Squares of spin sums for a Heisenberg magnet on a graph of seven sites and 13 bonds

Site i has spin sᵢ and spin vector Sᵢ (ħ = 1). Enclose the lowest eigenvalue E₀ of
  (a) H = 2S₁·S₂ + 2S₁·S₃ + S₁·S₄ + 2S₂·S₄ + 2S₂·S₅ + 2S₃·S₄ + S₃·S₅ + S₃·S₆ + S₄·S₅ + 2S₄·S₆ + S₄·S₇ + S₅·S₆ + 2S₅·S₇, with spin 7/2 on sites 1, 5 and 7; 1 on sites 2, 3, 4 and 6
  (b) H = S₁·S₂ + S₁·S₃ + S₁·S₄ + S₂·S₄ + S₂·S₅ + S₃·S₄ + S₃·S₅ + S₃·S₆ + S₄·S₅ + S₄·S₆ + S₄·S₇ + S₅·S₆ + S₅·S₇, with all spins 1

Bounds are rounded outwards (lower ones down, upper ones up). Percentages come from the rounded numbers as printed, and those for product states are rounded up.

(a) Each Sᵢ² is a number, so any diagonal may be added to the matrix of couplings. The diagonal (1, 27/2, 19/2, 3, 3, 4, 5/2) makes it positive semidefinite:
  2H + S₁² + (27/2)S₂² + (19/2)S₃² + 3S₄² + 3S₅² + 4S₆² + (5/2)S₇² = (1/10)(2S₄ + 4S₅ + 5S₇)² + (S₁ + 2S₂ + 2S₃ + S₄)² + (1/40)(8S₄ + S₅ + 10S₆)² + (1/24)(4S₃ + 3S₅ + 6S₆)² + (1/4)(4S₂ + S₃ + 2S₅)² + (1/22)(11S₂ − 10S₃)² + (5/132)S₃².
So E₀ ≥ −[63/4 + (27/2)·2 + (19/2)·2 + 3·2 + 3·(63/4) + 4·2 + (5/2)·(63/4)]/2 = −1299/16 = −81.1875. Not every square can vanish:
  (S₁ + 2S₂ + 2S₃ + S₄)² ≥ 11/4. With A = S₁ + S₄ and B = S₂ + S₃ it equals 2(A + B)² − A² + 2B², which is least when A + B, A and B have the spins 3/2, 5/2 and 1.
  (11S₂ − 10S₃)² ≥ 222. With A = S₂ and B = S₃ it equals −110(A + B)² + 231A² + 210B², which is least when the spins are 2, 1 and 1.
  S₃² ≥ 2, as its spin is at least 1.
This adds [11/4 + (1/22)·222 + (5/132)·2]/2, and E₀ ≥ −3587/48 ≥ −74.7292.

For an upper bound, take coherent spins in a plane, with sites 1 to 7 at 0°, 180°, 180°, 0°, 0°, 180°, 180°. Each bond gives its coupling times sᵢsⱼ times a cosine. Leaving out any zeros, ⟨H⟩ = 7·(−1) + 7·(−1) + 7/2 + 2·(−1) + 7·(−1) + 2·(−1) + (7/2)·(−1) + 1 + 7/2 + 2·(−1) + (7/2)·(−1) + (7/2)·(−1) + (49/2)·(−1) = −54. For classical vectors of lengths sᵢ the same identity gives H ≥ −877/16, so no product state is more than 1.6% deeper.

To do better, take the state with
  S₂ + S₃ + S₆ + S₇ (spin 13/2) and S₁ + S₄ + S₅ (spin 8) coupled to spin 3/2 up, with scalar product −117/2 and ⟨S₁ᶻ⟩ = ⟨S₅ᶻ⟩ = 189/80, ⟨S₂ᶻ⟩ = ⟨S₃ᶻ⟩ = ⟨S₆ᶻ⟩ = −3/5, ⟨S₄ᶻ⟩ = 27/40, ⟨S₇ᶻ⟩ = −21/10
In a group of sites at its largest spin p, Sᵢ acts as sᵢ/p times the group's spin, and an inner bond gives sᵢsⱼ. The moments follow from a rule: if spins p and q are coupled to total spin S with Sᶻ = S, the first has the mean z component [S(S+1) + p(p+1) − q(q+1)]/(2S + 2). This gives ⟨H⟩ = 2·(−63/16) + 2·(−63/16) + 7/2 + 2·(−9/8) + 2·(−63/16) + 2·(−9/8) − 63/16 + 1 + 7/2 + 2·(−9/8) − 63/16 − 63/16 + 2·(−441/32) = −247/4 = −61.75.

Hence −74.7292 ≤ E₀ ≤ −61.75, a gap of 21% of the trial energy's depth below the spectrum's mean (at 0).

(b) The diagonal (3/2, 5/2, 2, 2, 3, 3/2, 2) makes the couplings positive semidefinite:
  2H + (3/2)S₁² + (5/2)S₂² + 2S₃² + 2S₄² + 3S₅² + (3/2)S₆² + 2S₇² = (1/2)(S₄ + S₅ + 2S₇)² + (1/6)(3S₁ + 2S₂ + 2S₃ + 2S₄)² + (1/6)(2S₃ + 2S₄ + 2S₅ + 3S₆)² + (1/6)(2S₂ − 2S₃ + S₄ − S₅)² + (1/15)(4S₂ + 5S₅)² + (1/10)S₂².
So E₀ ≥ −[(3/2)·2 + (5/2)·2 + 2·2 + 2·2 + 3·2 + (3/2)·2 + 2·2]/2 = −29/2 = −14.5. Also
  (S₄ + S₅ + 2S₇)² ≥ 2. With A = S₄ + S₅ and B = S₇ it equals 2(A + B)² − A² + 2B², which is least when the spins are 0, 1 and 1.
  (3S₁ + 2S₂ + 2S₃ + 2S₄)² ≥ 2. With A = S₁ and B = S₂ + S₃ + S₄ it equals 6(A + B)² + 3A² − 2B², which is least when the spins are 0, 1 and 1.
  (2S₃ + 2S₄ + 2S₅ + 3S₆)² ≥ 2. With A = S₃ + S₄ + S₅ and B = S₆ it equals 6(A + B)² − 2A² + 3B², which is least when the spins are 0, 1 and 1.
  (4S₂ + 5S₅)² ≥ 2. With A = S₂ and B = S₅ it equals 20(A + B)² − 4A² + 5B², which is least when the spins are 0, 1 and 1.
  S₂² ≥ 2, as its spin is at least 1.
This adds [(1/2)·2 + (1/6)·2 + (1/6)·2 + (1/15)·2 + (1/10)·2]/2, and E₀ ≥ −27/2 = −13.5.

For an upper bound, take coherent spins in a plane, with sites 1 to 7 at 0°, 180°, 180°, 0°, 0°, 180°, 180°. Then ⟨H⟩ = −1 − 1 + 1 − 1 − 1 − 1 − 1 + 1 + 1 − 1 − 1 − 1 − 1 = −7. For classical vectors the same identity gives H ≥ −29/4, so no product state is more than 3.6% deeper.

To do better, take the state with
  S₂ + S₃ + S₆ + S₇ (spin 4) and S₁ + S₄ + S₅ (spin 3) coupled to spin 1 up, with scalar product −15 and ⟨S₁ᶻ⟩ = ⟨S₄ᶻ⟩ = ⟨S₅ᶻ⟩ = −1/2, ⟨S₂ᶻ⟩ = ⟨S₃ᶻ⟩ = ⟨S₆ᶻ⟩ = ⟨S₇ᶻ⟩ = 5/8
This gives ⟨H⟩ = −5/4 − 5/4 + 1 − 5/4 − 5/4 − 5/4 − 5/4 + 1 + 1 − 5/4 − 5/4 − 5/4 − 5/4 = −19/2 = −9.5.

Hence −13.5 ≤ E₀ ≤ −9.5, a gap of 42% of the trial energy's depth below the spectrum's mean (at 0). Numerically (uncertified) E₀ ≈ −10.1347, so the lower bound has 84% of the slack.